Bounding an observable with 2-RDM conditions: four empty orbitals and three lone pairs of Be₃ as a flat ring with equal angles and spacing 3.20 Å

Be₃, as a flat ring with equal angles and spacing 3.20 Å. It lies in the xz plane. We keep 6 electrons in 7 delocalized RHF/6-31G orbitals, named by their main parts, and freeze the other 6. Filled in the mean field: 1 = s(Be3) + s(Be2) + s(Be1), 2 = s(Be3) + s(Be2) − s(Be1), 3 = s(Be3) − s(Be2). Empty: 4 = pz(Be1) + p(Be3) − p(Be2), 5 = p(Be3) + p(Be2) + px(Be1), 6 = pz(Be1) − p(Be3) + p(Be2), 7 = p(Be3) + p(Be2) − px(Be1).

H = Σ h_pq E_pq + ½ Σ (pq|rs)(E_pq E_rs − δ_qr E_ps), where E_pq = a_p†a_q + b_p†b_q, and a and b annihilate up and down electrons. Our bounds are for this finite model, defined by these rounded integrals, with h_pq = h_qp, (pq|rs) = (qp|rs) = (rs|pq) and all others zero. Repulsion integrals under 15 were replaced by their mean field. All energies are in millihartree.
h11 = −1415, h22 = −1259, h33 = −1259, h44 = −1174, h55 = −1158, h66 = −1138, h77 = −1094, h14 = −15, h16 = −73, h24 = 45, h26 = 96, h46 = −5
(11|11) = 253, (11|22) = 227, (11|33) = 227, (11|44) = 229, (11|55) = 231, (11|66) = 243, (11|77) = 230, (22|22) = 250, (22|33) = 188, (22|44) = 217, (22|55) = 246, (22|66) = 259, (22|77) = 223, (33|33) = 250, (33|44) = 220, (33|55) = 193, (33|66) = 193, (33|77) = 223, (44|44) = 229, (44|55) = 218, (44|66) = 227, (44|77) = 227, (55|55) = 259, (55|66) = 253, (55|77) = 232, (66|66) = 301, (66|77) = 229, (77|77) = 238
(12|12) = 62, (13|13) = 62, (14|14) = 29, (15|15) = 26, (16|16) = 27, (17|17) = 18, (23|23) = 31, (24|24) = 37, (25|25) = 40, (26|26) = 38, (27|27) = 27, (34|34) = 26, (35|35) = 22, (36|36) = 18, (37|37) = 27, (45|45) = 29, (46|46) = 59, (47|47) = 55, (57|57) = 77, (67|67) = 30
(11|16) = 18, (11|26) = −26, (22|12) = −39, (22|16) = 15, (22|46) = 40, (22|57) = −42, (33|12) = 39, (33|24) = −22, (33|26) = −22, (33|46) = −38, (33|57) = 42, (55|12) = −37, (55|16) = 18, (55|46) = 30, (55|57) = −44, (66|12) = −54, (66|14) = 18, (66|16) = 25, (66|24) = 19, (66|26) = −20, (66|35) = 21, (66|46) = 53, (66|57) = −51
(12|24) = −32, (12|35) = −27, (12|46) = −53, (12|57) = 65, (13|23) = 39, (13|25) = −27, (13|34) = 17, (13|36) = −24, (13|45) = 36, (13|47) = 54, (13|67) = −37, (14|26) = −23, (14|35) = 18, (14|37) = 22, (15|25) = −16, (15|27) = 25, (15|34) = 15, (16|24) = −16, (16|26) = −19, (17|25) = 19, (17|34) = 15, (23|45) = 24, (23|47) = 35, (23|67) = −23, (24|26) = 17, (24|35) = 19, (24|46) = 28, (24|57) = −36, (25|27) = −17, (25|47) = −26, (27|34) = 15, (34|36) = −18, (34|67) = −15, (35|37) = 17, (35|46) = 16, (35|57) = −29, (36|47) = −21, (36|67) = 16, (45|47) = 32, (45|67) = −26, (46|57) = −56, (47|56) = −19, (47|67) = −33

We want two-sided bounds on A = S1·S4, the spin correlation of orbitals 1 and 4, in the lowest singlet. Which conditions matter for it? The variational 2-RDM (two-electron reduced density matrix) lower bound, or bootstrap, is a semidefinite program. Its unknowns are the one- and two-body moments (expectation values), and it minimizes ⟨H⟩ under conditions that the true state meets. The moments that it finds, the minimizer, need not be those of any state. They can be taken real, and averaged over spin rotations and the changes of orbitals' signs that leave H unchanged. We start with the sum rules ⟨N⟩ = 6, ⟨E_pq N⟩ = 6⟨E_pq⟩ and ⟨S²⟩ = 0, and with ⟨O†O⟩ ≥ 0 for every O that removes two electrons (the P condition), adds two (Q) or moves one (G). To bound A, we minimize ⟨A⟩ or ⟨−A⟩ instead, with the ceiling ⟨H⟩ ≤ −4914.38, which is just above the energy of the trial state. At each step we try further conditions, going on to larger ones, up to a limit, if none gains much. We shortlist them by their results, and from that list keep the cheapest that narrows the range at least three quarters as much as the best. Tables also give the gain in the energy bound.

For orbital 1, say, α1 = a1†a1, β1 = b1†b1, α1′ = 1 − α1, n1 = E11, m1 = 2 − n1, S1 is its spin, and z1, s1 and d1 project on zero, single and double occupation. A configuration lists the number of electrons in each orbital. We compare with a trial state, here the lowest singlet eigenvector, at −4914.382. Its main configurations, with their weights rounded down, are 2220000 84.4%, 2020200 1.5%, 2111100 1.4%, 2022000 1.2%, 1211001 1.1%, 1120101 1.1%. Numbers are computed in floating point unless they are called proved. Proved bounds are rounded outwards. Unproved energies and gains can be off by 1 in their last digit, as we round them so that they add up. Working uses the printed numbers, an expectation value given without working uses the unrounded moments, and a 0 may be a small number rounded.

The trial state has ⟨A⟩ = −0.0064. Adding λA to H, made Hermitian, would change its energy by λ⟨A⟩ − ½χλ² to second order, with χ = 0.0397 per hartree. So actual states with a small extra energy g can shift ⟨A⟩ by about √(2χg). P, Q and G bound the energy by −4936.428, which is g = 22.048 below the ceiling, and that suggests a range of ±0.0418. Diagonalizing H + λA for all λ shows that actual singlet states within that g shift it by −0.0750 and +0.0339 at most.

Step 1. The range is −0.1937 to 0.0679, a width of 0.2616. We always look at the end that is further from the trial state's value. Here that is the lower end, the minimizer of ⟨A⟩. We show a few of the moments, rounded, in units of 10⁻³. We mostly pick ones that differ a lot from the trial state's, or that A or a test below depends on.
moment | meaning | trial state | minimizer
d4 | orbital 4 doubly occupied | 30 | 33
m3 | holes in orbital 3 | 104 | 354
z1 | orbital 1 empty | 10 | 27
m1n5 | holes in orbital 1 times electrons in orbital 5 | 40 | 328
n4n5 | electrons in orbital 4 times electrons in orbital 5 | 31 | 313
S1·S4 | spin correlation of orbital 1 and orbital 4 | −6 | −194
E75 | an electron from orbital 5 to orbital 7 | 1 | 48
Against the trial state, the minimizer changes the terms of H that move no electrons by +149.72. Among the others, it saves most on moving an electron from orbital 5 to orbital 7 (−11.22), then an electron from orbital 4 to orbital 6 (−10.21), then an electron from orbital 1 to orbital 2 (−9.54).
With K = n4 + n5 + n6 + n7 electrons excited, ⟨K(K − 1)⟩/⟨K⟩ would be 1 for double excitations alone. It is 1.18 in the trial state and 2.53 in the minimizer, whose excitations come in larger bunches.

To find the numbered tests, we scan thousands of simple inequalities at the minimizer, and pick a few that it breaks, favouring short ones with a large estimated gain.

(1) An orbital that is empty or doubly occupied acts as a spin ½ (Anderson's pseudospin), which adding a pair flips. W = ¼[(n4 − 1)(n5 − 1) + (E45² + E54²)] is a product of the pseudospins of orbitals 4 and 5. It is ¼ or −¾ if neither is singly occupied, and otherwise 0. So W ≤ ¼(1 − s4).
⟨¼(1 − s4) − W⟩ = ⟨¼ n5 + ½ d4 − ¼ n4n5 − ½ E54²⟩ = ¼(273) + ½(33) − ¼(313) − ½(35) = −11, which is impossible. The trial state gives 9.8.

Erdahl's T2 condition is ⟨O†O + OO†⟩ ≥ 0 for any sum O of products of a creator followed by two annihilators. The three-body terms cancel.
(2) This tests the amplitude for moving two electrons from orbitals 4 and 6 to orbitals 5 and 7 with the T2 operators u = E45a1, v = E41a5 and w = E76a1, writing (u,v) for ⟨u†v + vu†⟩.
(u,u) = ⟨n5 + ½ m1n4 − ½ m1n5 − ½ n4n5 − 2 S4·S5⟩ = 273 + ½(314) − ½(328) − ½(313) − 2(−22) = 153.5
(v,v) = ⟨n5 + ½ m1n4 − ½ m1n5 − ½ n4n5 − 2 S1·S4⟩ = 273 + ½(314) − ½(328) − ½(313) − 2(−194) = 497.5
(w,w) = ⟨n6 − ½ m1n6 + ½ m1n7 − ½ n6n7 − 2 S6·S7⟩ = 167 − ½(189) + ½(191) − ½(106) − 2(−2) = 119
(u,v) = ⟨−½ n5 − ¼ m1n4 + ¼ m1n5 + ¼ n4n5 + S1·S4 − S1·S5 + S4·S5⟩ = −½(273) − ¼(314) + ¼(328) + ¼(313) + (−194) − 30 + (−22) ≈ −301
(u,w) = ⟨E54E76⟩ = −82
(v,w) = ⟨−½ E54E76⟩ = −½(−82) = 41
For O = 2u + v + w, (O,O) = 4(153.5) + 497.5 + 119 + 4(−301) + 4(−82) + 2(41) = −219.5, which is impossible. The trial state gives 281.

(3) An odd number of electrons in orbital 4 leaves a net spin. With Y = n4 − 1 and T = 2 S1 + S4, Y + 2Tz is odd, so its square is at least 1, and averaging over rotations gives 3Y² + 4T² ≥ 3.
⟨Y²⟩ = ⟨1 − n4 + 2 d4⟩ = 1000 − 378 + 2(33) = 688
⟨T²⟩ = ⟨3 s1 + ¾ s4 + 4 S1·S4⟩ = 3(242) + ¾(312) + 4(−194) = 184
⟨3Y² + 4T² − 3⟩ = 3(688) + 4(184) − 3000 = −200, which is impossible. The trial state gives 498.

T1 is like T2, but for products of three annihilators. Braces limit O to some orbitals. Three sets in braces give the orbitals for each of O's three factors. Doublet or quartet limits O to that spin. We can ask that a few orbitals have a positive reduced density matrix, with only the electron numbers and spins that the other orbitals can complete. Its higher moments are new unknowns, shared with any other condition on those orbitals. The Brillouin conditions are ⟨[H, E_pq]⟩ = 0, which holds in any eigenstate. The stability condition is ⟨[O†, [H, O]]⟩ ≥ 0 for every combination O of the E_pq, which keeps N and S and so can't lower the energy.
A condition's cost is its number of Lagrange multipliers: one for an equation or inequality, and r(r + 1)/2 for each spin block with r rows, which makes 3724 for P, Q and G.
To search for good orbitals for a type of condition, we estimate the gains of many choices for the end that we look at, solve with up to three of the most promising, and list the best for that end. Other candidates may just take the orbitals of a numbered test. In all we solve with 24 conditions, and list 10. From a long list like this one we also drop some at random, but never the best of all for that end.
condition | cost | energy gain | least ⟨A⟩ | greatest ⟨A⟩ | width
(1) alone | 1 | 0.000 | −0.1934 | 0.0679 | 0.2613
(2) alone | 1 | 0.000 | −0.1917 | 0.0679 | 0.2596
(3) alone | 1 | 0.000 | −0.1927 | 0.0679 | 0.2606
Brillouin conditions | 21 | 0.000 | −0.1936 | 0.0679 | 0.2615
T2 on {1,4}†{1,4}{5,7} | 172 | 0.000 | −0.1875 | 0.0666 | 0.2541
quartet T2 on {1,2,3,4} | 300 | 0.528 | −0.1802 | 0.0650 | 0.2452
density matrices of {1,2,4}, {1,3,4}, {1,4,5} and {1,4,6} | 420 | 0.755 | −0.1778 | 0.0519 | 0.2297
T1 on {1,3,4,5,7} | 875 | 0.632 | −0.1718 | 0.0614 | 0.2332
stability condition | 1225 | 0.000 | −0.1937 | 0.0679 | 0.2616
T2 on {1,2,4,6}†{1,4}{3,5,7} | 1476 | 1.403 | −0.1652 | 0.0575 | 0.2227
The Brillouin conditions close 0% of the energy gap, and under 1% of the range. We keep the density matrices of {1,2,4}, {1,3,4}, {1,4,5} and {1,4,6}.

Step 2. We look at the lower end, the minimizer of ⟨A⟩.
moment | meaning | trial state | minimizer
m3 | holes in orbital 3 | 104 | 336
m1n4 | holes in orbital 1 times electrons in orbital 4 | 48 | 302
S1·S4 | spin correlation of orbital 1 and orbital 4 | −6 | −178
E64 | an electron from orbital 4 to orbital 6 | 7 | −3
E75 | an electron from orbital 5 to orbital 7 | 1 | 41
⟨K(K − 1)⟩/⟨K⟩ is 2.41, against 1.18 in the trial state.

(4) This tests the amplitude for moving two electrons from orbitals 2 and 5 to orbitals 1 and 7 with the T1 operators u = a1a4b7, v = a2a4b5 and w = a3a4b4.
(u,u) = ⟨α1α4β7 + α1′α4′β7′⟩ = ⟨½ m1 − ¼ m1n4 − ¼ m1n7 + ¼ n4n7 + ⅓ S1·S4 − ⅓ S1·S7 − ⅓ S4·S7⟩ = 0
(v,v) = ⟨α2α4β5 + α2′α4′β5′⟩ = ⟨½ m2 − ¼ m2n4 − ¼ m2n5 + ¼ n4n5 + ⅓ S2·S4 − ⅓ S2·S5 − ⅓ S4·S5⟩ = 79
(w,w) = ⟨α3α4β4 + α3′α4′β4′⟩ = ⟨½ m3 + d4 − ½ m3n4⟩ = 28
(u,v) = ⟨a1†b7†b5a2⟩ = ⟨⅓ E12E75 + ⅙ E72E15⟩ = −24
(u,w) = ⟨a1†b7†b4a3⟩ = ⟨⅓ E13E74 + ⅙ E73E14⟩ = −8
(v,w) = ⟨a2†b5†b4a3⟩ = ⟨⅓ E23E54 + ⅙ E53E24⟩ = −16
For O = 2u + v + w, (O,O) = 4(0) + 79 + 28 + 4(−24) + 4(−8) + 2(−16) = −53, which is impossible. The trial state gives 68.

T2′ extends T2 by letting each of its two squares add its own single annihilators, on any of the same orbitals, to O.
We solve with 20 conditions, and list 10.
condition | cost | energy gain | least ⟨A⟩ | greatest ⟨A⟩ | width
(4) with any coefficients | 6 | 0.000 | −0.1762 | 0.0519 | 0.2281
Brillouin conditions | 21 | 0.002 | −0.1775 | 0.0517 | 0.2292
T1 on {4}{1,2,3}{4,5,7} | 141 | 0.005 | −0.1730 | 0.0512 | 0.2242
T2 on {4,5}†{1,3}{5,7} | 172 | 0.000 | −0.1756 | 0.0518 | 0.2274
T2′ on {3,5,7}†{3}{4,6} | 274 | 0.009 | −0.1773 | 0.0519 | 0.2292
T1 on {1,3}{1,3,5}{4,5,7} | 281 | 0.025 | −0.1723 | 0.0506 | 0.2229
T1 on {1,3,4,5,7} | 875 | 0.597 | −0.1633 | 0.0483 | 0.2116
density matrix of {2,3,4,5} | 902 | 1.233 | −0.1648 | 0.0477 | 0.2125
T2 on {2,3,4,5,7}†{1,3}{4,5,7} | 2295 | 0.575 | −0.1662 | 0.0497 | 0.2159
T1 on {1,2,4}{1,2,3,4}{2,3,4,5,6,7} | 2398 | 4.158 | −0.1213 | 0.0379 | 0.1592
We keep T1 on {1,2,4}{1,2,3,4}{2,3,4,5,6,7}.

Step 3. We look at the lower end, the minimizer of ⟨A⟩.
moment | meaning | trial state | minimizer
m3 | holes in orbital 3 | 104 | 281
n4 | electrons in orbital 4 | 124 | 337
S1·S4 | spin correlation of orbital 1 and orbital 4 | −6 | −121
E21 | an electron from orbital 1 to orbital 2 | 25 | 35
E64 | an electron from orbital 4 to orbital 6 | 7 | 10
⟨K(K − 1)⟩/⟨K⟩ is 2.07, against 1.18 in the trial state.

A triangle inequality says that the probabilities of an occupation pattern on three spin orbitals and of its opposite have a nonnegative sum.
We solve with 29 conditions, and list 10.
condition | cost | energy gain | least ⟨A⟩ | greatest ⟨A⟩ | width
Brillouin conditions | 21 | 0.024 | −0.1208 | 0.0378 | 0.1586
all triangle inequalities | 728 | 0.000 | −0.1213 | 0.0379 | 0.1592
T1 on {1,3,4,5,7} | 875 | 0.087 | −0.1204 | 0.0374 | 0.1578
stability condition | 1225 | 0.000 | −0.1213 | 0.0379 | 0.1592
T1 on {1,3,4}{1,5,7}{1,3,4,6,7} | 1446 | 0.742 | −0.1180 | 0.0368 | 0.1548
T1 on {1,2,3,4,5,7} | 2695 | 1.855 | −0.1082 | 0.0344 | 0.1426
T1 on {1,2,3}{3,4,5,6}{1,2,4,5,7} | 3625 | 4.165 | −0.1028 | 0.0307 | 0.1335
quartet T2 on {1,2,3,4,5,7} | 4095 | 3.062 | −0.0999 | 0.0332 | 0.1331
all of T1 | 6958 | 9.183 | −0.0678 | 0.0200 | 0.0878
T2′ on {2,3,4,5}†{1,3,4,5}{2,4,5,7} | 9128 | 1.566 | −0.1107 | 0.0356 | 0.1463
We keep all of T1.

Step 4. We look at the lower end, the minimizer of ⟨A⟩. The unit is now 10⁻⁴.
moment | meaning | trial state | minimizer
m1 | holes in orbital 1 | 705 | 1481
n4 | electrons in orbital 4 | 1238 | 2442
S1·S4 | spin correlation of orbital 1 and orbital 4 | −64 | −678
E41E73 | electrons from orbital 1 to orbital 4 and from orbital 3 to orbital 7 | −1517 | −2962
E61E24 | electrons from orbital 1 to orbital 6 and from orbital 4 to orbital 2 | −120 | 126
⟨K(K − 1)⟩/⟨K⟩ is 1.75, against 1.18 in the trial state.

We solve with 15 conditions, and list 8.
condition | cost | energy gain | least ⟨A⟩ | greatest ⟨A⟩ | width
Brillouin conditions | 21 | 0.000 | −0.0677 | 0.0200 | 0.0877
T1 on {1,2,3,4} | 220 | 0.000 | −0.0678 | 0.0200 | 0.0878
T2 on {2,4,6} | 423 | 0.035 | −0.0677 | 0.0200 | 0.0877
stability condition | 1225 | 0.000 | −0.0678 | 0.0200 | 0.0878
density matrices of {1,2,4,6} and {2,3,4,5} | 1804 | 0.810 | −0.0610 | 0.0175 | 0.0785
T1 on {1,2,3,4,5,6} | 2695 | 0.000 | −0.0678 | 0.0200 | 0.0878
quartet T2 on {2,4,5,6,7}†{1,3,4,5,6,7}{2,3,4,5,6,7} | 5565 | 0.639 | −0.0610 | 0.0186 | 0.0796
T2′ on {2,3,4,5,7}†{3,5,7}{1,2,3,4,5,7} | 12708 | 0.518 | −0.0636 | 0.0194 | 0.0830
We keep the density matrices of {1,2,4,6} and {2,3,4,5}.

Step 5. We look at the lower end, the minimizer of ⟨A⟩.
moment | meaning | trial state | minimizer
m3 | holes in orbital 3 | 1037 | 1800
n4 | electrons in orbital 4 | 1238 | 2286
S1·S4 | spin correlation of orbital 1 and orbital 4 | −64 | −610
E41E73 | electrons from orbital 1 to orbital 4 and from orbital 3 to orbital 7 | −1517 | −2855
E61E24 | electrons from orbital 1 to orbital 6 and from orbital 4 to orbital 2 | −120 | 85
⟨K(K − 1)⟩/⟨K⟩ is 1.65, against 1.18 in the trial state.

We solve with 14 conditions, and list 7.
condition | cost | energy gain | least ⟨A⟩ | greatest ⟨A⟩ | width
Brillouin conditions | 21 | 0.000 | −0.0609 | 0.0175 | 0.0784
density matrices of {1,2,3}, {1,2,5}, {1,2,7} and {3,5,7} | 420 | 0.000 | −0.0610 | 0.0175 | 0.0785
density matrix of {2,3,5,7} | 902 | 0.014 | −0.0609 | 0.0175 | 0.0784
quartet T2 on {2,3,4,5,7} | 1275 | 0.000 | −0.0609 | 0.0175 | 0.0784
T1 on {1,2,3,4,5,6} | 2695 | 0.000 | −0.0610 | 0.0175 | 0.0785
quartet T2 on {1,2,3,4,5,7} | 4095 | 0.183 | −0.0581 | 0.0171 | 0.0752
quartet T2 on {1,2,4,5,6,7}†{1,3,4,5,6,7}{2,3,4,5,6,7} | 8001 | 0.803 | −0.0538 | 0.0158 | 0.0696
We keep quartet T2 on {1,2,4,5,6,7}†{1,3,4,5,6,7}{2,3,4,5,6,7}.

In one more step we solve with 7 conditions, but the one that we would keep narrows the range by only 5%. We stop without it.

For comparison, we add whole conditions to P, Q and G in place of ours.
condition | cost | energy gap | width | width with the Brillouin conditions too
all of T1 | 6958 | 7.966 | 0.0885 | 0.0884
all of T2′ | 74781 | 1.146 | 0.0236 | 0.0235

For the conditions that we kept, the Lagrange multipliers write A and −A as constants plus terms with nonnegative expectation values (sum-of-squares certificates, too long to print). Rounding them and the trial state, checking in exact arithmetic and rounding the result outwards proves −0.0539 ≤ ⟨A⟩ ≤ 0.0159.